Certified correlations of the spin-(3/2, ½, ½) Heisenberg bond-alternating diamond chain

Each cell n ∈ ℤ has spins aₙ, bₙ and cₙ of lengths 3/2, ½ and ½ (ħ = 1), and

H = Σₙ [aₙ·bₙ + aₙ·cₙ − 2 (bₙ·aₙ₊₁ + cₙ·aₙ₊₁) + 0.25 bₙ·cₙ].

Bound the mean of O = aₙ·bₙ, averaged over n, in every ground state, and then other correlations.

Bounds, including those on probabilities, are rounded outwards (lower ones down, upper ones up). Widths and probabilities come from the printed bounds.

The spectrum of O runs from −1.25 to 0.75. A matrix-product state of bond dimension χ = 48 has energy at most U = −4.8496 per cell. A ground state of H is a trial state for H + tΣₙO, so if that operator's energy is at least L(t), then t⟨O⟩ ≥ L(t) − U.

For t = −1, that operator is the sum of the translates of

K = a₁·c₁ − 2 b₁·a₂ − 2 c₁·a₂ + 0.25 b₁·c₁.

The lowest sectors of K begin at −4.060 for total spin 1, −3.781 for 2 and −3.282 for 3. So ⟨O⟩ ≤ (−4.060 + 4.8496)/(−1) ≤ −0.789.

Averaged over translations, any state's density matrix on the consecutive sites b₁, c₁, a₂, b₂, c₂, a₃, b₃, c₃, a₄ (written b₁…a₄) has equal marginals on its first and last six spins. Minimizing the energy over all such matrices, at round values of t picked with hindsight from the optimization below, gives:

t | L(t) | ⟨O⟩
−2 | −3.582 | ≤ −0.633
−1 | −3.935 | ≤ −0.914
−0.5 | −4.401 | ≤ −0.897
1 | −6.009 | ≥ −1.160
2 | −7.162 | ≥ −1.157
5 | −10.757 | ≥ −1.182

With t optimized for each side, and shown rounded, the interval closes as follows. Each row rests on separate certificates, which are not printed. Widths are fractions of the operator's spectral range.

best cluster tried of each length, by L(0) | L(0) | best t (lower, upper) | ⟨O⟩ | width | time
a₁…a₂ | −5.123 | 25.4, −1.42 | −1.249 to −0.824 | 21% | 0.3 s
b₁…c₂ | −5.123 | 11.2, −1.4 | −1.242 to −0.874 | 18% | 0.09 s
a₁…c₂ | −5.123 | 10.3, −1.4131 | −1.238 to −0.876 | 18% | 0.2 s
a₁…a₃ | −4.954 | 2.34, −1.06 | −1.182 to −0.893 | 14% | 0.5 s
c₁…a₄ | −4.932 | 1.85, −0.96 | −1.162 to −0.900 | 13% | 1 s
b₁…a₄ | −4.912 | 1.5, −0.822 | −1.154 to −0.919 | 12% | 4 s

Without any U, b₁…a₄ allows −1.25 to 0.75; with U = −4.437 (χ = 1), −1.245 to −0.597; with U = −4.703 (χ = 2), −1.211 to −0.782; with U = −4.801 (χ = 4), −1.180 to −0.866; with U = −4.8403 (χ = 8), −1.160 to −0.908.

The same method bounds other means. The last two columns, from the density matrix that gives L(0) and from the trial state, are uncertified.

operator | spectral range | proved on b₁…a₄ | width | at L(0) | trial state
aₙ·bₙ | 2 | −1.154 to −0.919 | 12% | −1.053 | −1.028
bₙ·aₙ₊₁ | 2 | 0.647 to 0.749 | 5.1% | 0.717 | 0.714
bₙ·cₙ | 1 | 0.236 to 0.25 | 1.4% | 0.250 | 0.250
cₙ·bₙ₊₁ | 1 | −0.351 to −0.184 | 17% | −0.268 | −0.258
aₙ·aₙ₊₁ | 6 | −2.682 to −2.365 | 5.3% | −2.557 | −2.437
aₙ·bₙ₊₁ | 2 | 0.562 to 0.748 | 9.3% | 0.717 | 0.657
cₙ·aₙ₊₂ | 2 | −0.933 to −0.586 | 17% | −0.773 | −0.712
cₙ·bₙ₊₂ | 1 | 0.147 to 0.249 | 10% | 0.232 | 0.196
aₙ·aₙ₊₂ | 6 | 1.517 to 2.241 | 12% | 2.158 | 1.822

These averages over n have consequences. The spins aₙ and bₙ are entangled for at least some n, as −0.919 < −0.75, the limit for separable states. The spins bₙ and aₙ₊₁ add up to 1 with mean probability 0.05 to 5.2%. The term 0.25 bₙ·cₙ has a positive mean energy, at least 0.059. The spins aₙ and aₙ₊₁ are entangled for at least some n, as −2.365 < −2.25.